A Peierls distortion of the Hubbard model on the chain at n = 1

Spin-½ electrons move on an infinite one-dimensional lattice with sites A and B in each cell. Each cell's bonds, with the far end's cell offset in brackets, are A–B, B–A(1). Each site has two bonds.

  H = −Σ_bonds t T_ij + Σ_sites (U/2) q_i²,

with T_ij = Σ_σ (c†_iσ c_jσ + h.c.) and q_i = n_i − 1. Here t = 1 and U = 2. There is n = 1 electron per site, and e is the ground-state energy per site. A static distortion multiplies t by 1 + u on A–B, and by 1 − u on B–A(1), at an elastic cost Ku² per site, with |u| ≤ 1. For which K does the minimum of Φ = e(u) + Ku² provably lie at u ≠ 0, and where?

Bounds on e, Φ and |u| are rounded outwards (lower ones down, upper ones up), and the limits on K down. Gaps come from the printed numbers.

Lower bounds come from Anderson's argument. In a symmetry-averaged state equivalent terms have equal means, so one cell of H has the same mean as any cluster operator h with the same total coefficient for each type of term. That mean is at least the lowest level of h over all particle numbers. All sites are equivalent. At u ≠ 0 only the symmetries that keep the distortion count, so some types split. The coefficients are optimized on the sites A0 B0 A1 B1, and then on A0 B0 A1 B1 A2 B2 A3 B3, there with T_ij and S_i·S_j allowed on further pairs (S_i the spin at i), in 7 s a point. Sites are named by position, so B1 is site B of cell 1. Upper bounds are from matrix-product states of bond dimension up to 56. The gap between the two is given relative to the energy 0.8441 that the undistorted trial state gains over uncorrelated sites, filled at random so as to minimize just the on-site terms. These have energy 0.

At u = 0, with sites numbered from 1 as listed, the coefficients on four sites round to
  h = −(T_12 + T_34)/2 − T_23 + 0.23(q_1² + q_4²)/2 + 1.77(q_2² + q_3²)/2.
With 0, 1, 2, … electrons the lowest levels are about 2.00, −0.02, −1.45, −1.74, −1.962, −1.74, −1.45, −0.02, 2.00. The proved minimum gives e ≥ −1.9618/2 = −0.9809.

At u = 0.5, the coefficients on four sites round to
  h = −1.5(T_12 + T_34)/2 − 0.5 T_23 + 0.42(q_1² + q_4²)/2 + 1.58(q_2² + q_3²)/2.
The levels are about 2.00, 0.33, −1.03, −1.73, −2.304, −1.73, −1.03, 0.33, 2.00. The proved minimum gives e ≥ −2.3045/2 ≥ −1.1523.

The table's other lower bounds, including all those on 8 sites, come from separate certificates that are not shown. Unless stated otherwise, what follows uses the better lower bound in each row.
u | lower bound, 4 sites | lower bound, 8 sites | upper bound | gap
0 | −0.9809 | −0.8756 | −0.8441 | 3.7%
0.1 | −0.9884 | −0.8894 | – | –
0.2 | −1.0106 | −0.9268 | −0.9166 | 1.2%
0.3 | −1.0462 | −0.9805 | −0.9755 | 0.59%
0.4 | −1.0940 | −1.0457 | −1.0434 | 0.27%
0.5 | −1.1523 | −1.1193 | −1.1182 | 0.13%
0.6 | −1.2198 | −1.1992 | −1.1987 | 0.059%
0.8 | −1.3782 | −1.3733 | −1.3732 | 0.012%
1 | −1.5616 | −1.5616 | – | –

The lattice distorts if some trial state has Φ below the lower bound at u = 0:
  u = 0.2: (−0.8756 + 0.9166)/0.2² proves it for K < 1.025
  u = 0.3: (−0.8756 + 0.9755)/0.3² proves it for K < 1.110
  u = 0.4: (−0.8756 + 1.0434)/0.4² proves it for K < 1.048
  u = 0.5: (−0.8756 + 1.1182)/0.5² proves it for K < 0.970
  u = 0.6: (−0.8756 + 1.1987)/0.6² proves it for K < 0.897
  u = 0.8: (−0.8756 + 1.3732)/0.8² proves it for K < 0.777
So u ≠ 0 for every K < 1.110. The bound from four sites would reach K < 0.612. If the trial energy at u = 0 were exact, the limit would be 1.812.

A symmetry reverses u, and e is concave in u since H is linear in it. So between grid points e lies above the chords of the lower bounds. At K = 0.89 the best trial state has Φ ≤ −1.0434 + 0.89 × 0.4² ≤ −0.9010.
range of u | slope of the chord | Φ is at least | verdict
0 to 0.1 | −0.138 | −0.8810 | excluded
0.1 to 0.2 | −0.374 | −0.8912 | excluded
0.2 to 0.3 | −0.537 | −0.9004 | excluded
0.3 to 0.4 | −0.652 | −0.9044 | possible
0.4 to 0.5 | −0.736 | −0.9035 | possible
0.5 to 0.6 | −0.799 | −0.8968 | excluded
0.6 to 0.8 | −0.8705 | −0.8788 | excluded
0.8 to 1 | −0.9415 | −0.8037 | excluded
Solving for the crossings, and rounding outwards, leaves 0.3 ≤ |u| ≤ 0.47.

At K = 0.61, u = 0.8 gives Φ ≤ −0.9828, which leaves 0.62 ≤ |u| ≤ 0.81. At K = 2, u = 0 gives Φ ≤ −0.8441, which leaves |u| ≤ 0.21. At K = 6, u = 0 gives Φ ≤ −0.8441, which leaves |u| ≤ 0.09.